Density-matrix bounds for singlet AlN as its bond stretches, (6e, 7o)

The bond length is set to r = 1.4, 1.67, 2, 2.4, 2.8, 3.3 and 4.2 Å. At each point H is the Coulomb Hamiltonian of 6 electrons in the 7 natural orbitals of a ¹A₁ CASSCF/cc-pVDZ solution, with 7 inner orbitals (5 a₁, 1 b₁, 1 b₂) kept full. This finite model is defined by its integrals in double precision, and its lower bounds say nothing about the continuum.

Orbitals at 1.67 Å (C2v labels; main atomic weights; outer means beyond the valence shells):
1 (b₁), 2 (b₂): π; N 2p 72%, Al 3p 27%
3 (a₁): σ; Al 3s 49%, N 2p 36%
4 (a₁): mixed σ; N 2p 52%, Al 3s 25%
5 (b₁), 6 (b₂): π*; Al 3p 68%, N 2p 28%
7 (a₁): partly outer σ

E(r) is H's lowest singlet eigenvalue, in millihartree (mEh) from −296.128 hartree. The correlation energy will mean its depth below the restricted Hartree–Fock solution of H that is reached from Φ, the closed-shell determinant of these orbitals with most weight in that state. How do the lower bounds hold up along this path, and do MP2 or coupled cluster fall below them?

Energy bounds are rounded outwards (lower ones down, upper ones up), and MP2, CCSD and CCSD(T) energies towards E. The bounds' gaps, and the percentages that follow, come from the printed numbers.

⟨H⟩ is linear in the one- and two-electron density matrices (the moments), so its minimum under conditions that every state obeys is a lower bound, here certified in interval arithmetic. The minimizing moments are called the optimum. With annihilators a, occupations n = a†a and their total N, ⟨B†B⟩ ≥ 0 for any linear combination B of monomials aa (D), a†a† (Q) or a†a (G). For aaa (T1) or a†aa (T2), the three-electron terms cancel in ⟨B†B + BB†⟩ ≥ 0. The moments are spin-invariant, and obey the sum rules ⟨X(N − 6)⟩ = ⟨XS_z⟩ = 0 for X = 1 or a†a.

Full CI gives the trial state Ψ (¹A₁), which is numerically exact, so the gaps below are the lower bounds' own slack.
r | natural occupations | weight of Φ | correlation energy | E ≤
1.4 Å | 1.94 1.94 1.69 0.31 0.06 0.06 0.01 | 0.80 | 164 | −101.363
1.67 Å | 1.90 1.90 1.73 0.28 0.10 0.10 0.01 | 0.78 | 166 | −183.611
2 Å | 1.80 1.80 1.76 0.32 0.15 0.15 0.01 | 0.72 | 152 | −156.40
2.4 Å | 1.95 1.89 1.00 1.00 0.06 0.06 0.06 | 0.46 | 89.6 | −123.24
2.8 Å | 1.91 1.85 0.99 0.99 0.13 0.06 0.06 | 0.44 | 102 | −91.81
3.3 Å | 1.91 1.67 1.00 1.00 0.33 0.05 0.05 | 0.40 | 127 | −66.962
4.2 Å | 1.91 1.30 1.00 1.00 0.70 0.05 0.05 | 0.31 | 178 | −52.06

Lower bounds, with each gap as a share of the correlation energy:
r | DQ | DQG | DQG+T1 | DQG+T1+T2
1.4 Å | −914 (496%) | −116.60 (9.3%) | −110.87 (5.8%) | −102.321 (0.58%)
1.67 Å | −1150 (582%) | −206.6 (14%) | −198.48 (9.0%) | −185.586 (1.2%)
2 Å | −1295 (749%) | −196.5 (26%) | −185.5 (19%) | −161.79 (3.5%)
2.4 Å | −1410 (1436%) | −147.2 (27%) | −137.81 (16%) | −125.40 (2.4%)
2.8 Å | −1568 (1447%) | −116.4 (24%) | −107.55 (15%) | −94.26 (2.4%)
3.3 Å | −1717 (1299%) | −84.44 (14%) | −77.18 (8.0%) | −68.739 (1.4%)
4.2 Å | −1888 (1031%) | −64.49 (7.0%) | −59.22 (4.0%) | −55.08 (1.7%)
mean seconds | 0.03 | 0.05 | 0.09 | 0.5

Next is the DQG optimum, uncertified. An eigenvalue is the least value of a condition's mean square over B with coefficients of norm 1 (– if above −10⁻⁵). At 1.67 Å, 2 Å, 2.4 Å, 2.8 Å, 3.3 Å and 4.2 Å another singlet is so close that the optimum may resemble a mixture of states.
r | DQG gap | largest difference from Ψ's occupations | T1 eigenvalue | T2 eigenvalue | gap closed by T1
1.4 Å | 15.237 | 0.051 | −0.018 | −0.022 | 38%
1.67 Å | 22.989 | 0.18 | −0.033 | −0.037 | 35%
2 Å | 40.1 | 0.60 | −0.039 | −0.066 | 27%
2.4 Å | 23.96 | 0.15 | −0.029 | −0.055 | 39%
2.8 Å | 24.59 | 0.13 | −0.035 | −0.057 | 36%
3.3 Å | 17.478 | 0.10 | −0.043 | −0.078 | 42%
4.2 Å | 12.43 | 0.098 | −0.044 | −0.077 | 42%

At 1.67 Å, Ψ has the leading weights |2220000⟩ 0.781, |2202000⟩ 0.088, |1211100⟩ 0.026 (digits are occupations of that point's natural orbitals, in order). The DQG optimum violates T2, for example on orbitals 2 [π] and 5, 6 [π*]. For B = a†₅↑a₆↑a₂↑ (braces are anticommutators), {B†, B} = n₂↑(1−n₅↑)n₆↑ + (1−n₂↑)n₅↑(1−n₆↑) = n₅↑ − n₂↑n₅↑ + n₂↑n₆↑ − n₅↑n₆↑ has the mean 0.009 in Ψ, but −0.010 in that optimum. Alone, this inequality gives E ≥ −206.1, closing 2.2% of the gap.

That optimum also violates T1, for example on orbitals 3 [σ] and 4 [mixed σ]. For B = a₄↓a₄↑a₃↑, {B†, B} = n₃↑n₄↑n₄↓ + (1−n₃↑)(1−n₄↑)(1−n₄↓) = 1 − n₃↑ − n₄↑ − n₄↓ + n₃↑n₄↑ + n₃↑n₄↓ + n₄↑n₄↓ has the mean 0.014 in Ψ, but −0.013 in that optimum. Alone, this inequality gains next to nothing.

At 2 Å, where the DQG gap is largest in mEh, Ψ has the leading weights |2220000⟩ 0.717, |2202000⟩ 0.043, |2111010⟩ 0.041. The DQG optimum violates T2, for example on orbitals 1, 2 [π] and 3 [σ]. For B = a†₃↓a₂↑a₁↑, {B†, B} = n₁↑n₂↑(1−n₃↓) + (1−n₁↑)(1−n₂↑)n₃↓ = n₃↓ + n₁↑n₂↑ − n₁↑n₃↓ − n₂↑n₃↓ has the mean 0.060 in Ψ, but −0.026 in that optimum. Alone, this inequality gives E ≥ −196.1, closing 1.0% of the gap.

That optimum also violates T1, for example on orbitals 1, 2 [π] and 6 [π*]. For B = a₆↑a₂↑a₁↑, {B†, B} = n₁↑n₂↑n₆↑ + (1−n₁↑)(1−n₂↑)(1−n₆↑) = 1 − n₁↑ − n₂↑ − n₆↑ + n₁↑n₂↑ + n₁↑n₆↑ + n₂↑n₆↑ has the mean 0.011 in Ψ, but −0.007 in that optimum. Alone, this inequality gains next to nothing.

At 4.2 Å, Ψ has the leading weights |2220000⟩ 0.310, |2202000⟩ 0.310, |2020200⟩ 0.167. The DQG optimum violates T2, for example on orbitals 1 [Al 3sσ], 2 [σ] and 5 [σ*]. Take B₁ = a†₁↓a₅↑a₁↑ and B₂ = a†₁↓a₂↑a₁↑.
rounded mean of | Ψ | DQG
{B₁†, B₁} = n₁↑(1−n₁↓)n₅↑ + (1−n₁↑)n₁↓(1−n₅↑) = n₁↓ − n₁↑n₁↓ + n₁↑n₅↑ − n₁↓n₅↑ | 0.001 | 0.003
{B₂†, B₂} = n₁↑(1−n₁↓)n₂↑ + (1−n₁↑)n₁↓(1−n₂↑) | 0.001 | 0.002
{B₁†, B₂} = [n₁↑(1−n₁↓) − (1−n₁↑)n₁↓]a†₅↑a₂↑ = (n₁↑ − n₁↓)a†₅↑a₂↑ | 0.001 | 0.031
In the last column the cross term's size exceeds the Cauchy–Schwarz limit √(0.003×0.002) = 0.002. For B = B₁ − B₂, ⟨B†B + BB†⟩ = 0.003 + 0.002 − 2×0.031 = −0.057, against 0.000 in Ψ. Alone, this 2×2 block, the better of two tried, gives E ≥ −63.94, closing 4.4% of the gap.

MP2, CCSD (iterated from the CISD amplitudes) and CCSD(T) are floating-point values for the same H, on the restricted Hartree–Fock solution that Φ relaxes to. A value below a lower bound is marked with the first rung that shows it. A ? means that the printed bounds do not decide. Unmarked values lie above E.
r | HOMO–LUMO gap (hartree) | MP2 | CCSD | CCSD(T)
1.4 Å | 0.34 | −82.8 | −94.0 | −101.310
1.67 Å | 0.36 | −144.2 | −174.1 | −186.3 < DQG+T1+T2
2 Å | 0.37 | −87.9 | −143.9 | −159.5 ?
2.4 Å | 0.37 | −72.2 | −117.5 | −121.45
2.8 Å | 0.34 | −32.1 | −86.8 | −89.98
3.3 Å | 0.31 | 7.9 | −65.48 | −66.46
4.2 Å | 0.19 | 40.9 | −51.66 | −51.89
CCSD(T) is below this H's exact energy at 1.67 Å, by at least −185.586 − (−186.3) = 0.714 mEh (0.43% of the correlation energy).

One point's lower bound and another's upper bound enclose E(4.2 Å) − E(1.67 Å), which the trial energies put at 131.551.
conditions | at least | at most | width over that
DQG | −64.49 − (−183.611) = 119.121 | −52.06 − (−206.6) = 154.54 | 27%
DQG+T1 | −59.22 − (−183.611) = 124.391 | −52.06 − (−198.48) = 146.42 | 17%
DQG+T1+T2 | −55.08 − (−183.611) = 128.531 | −52.06 − (−185.586) = 133.526 | 3.8%
DQG+T1+T2 proves that 1.67 Å is the lowest of these points in this orbital space, whereas DQG+T1 cannot rule out 2 Å.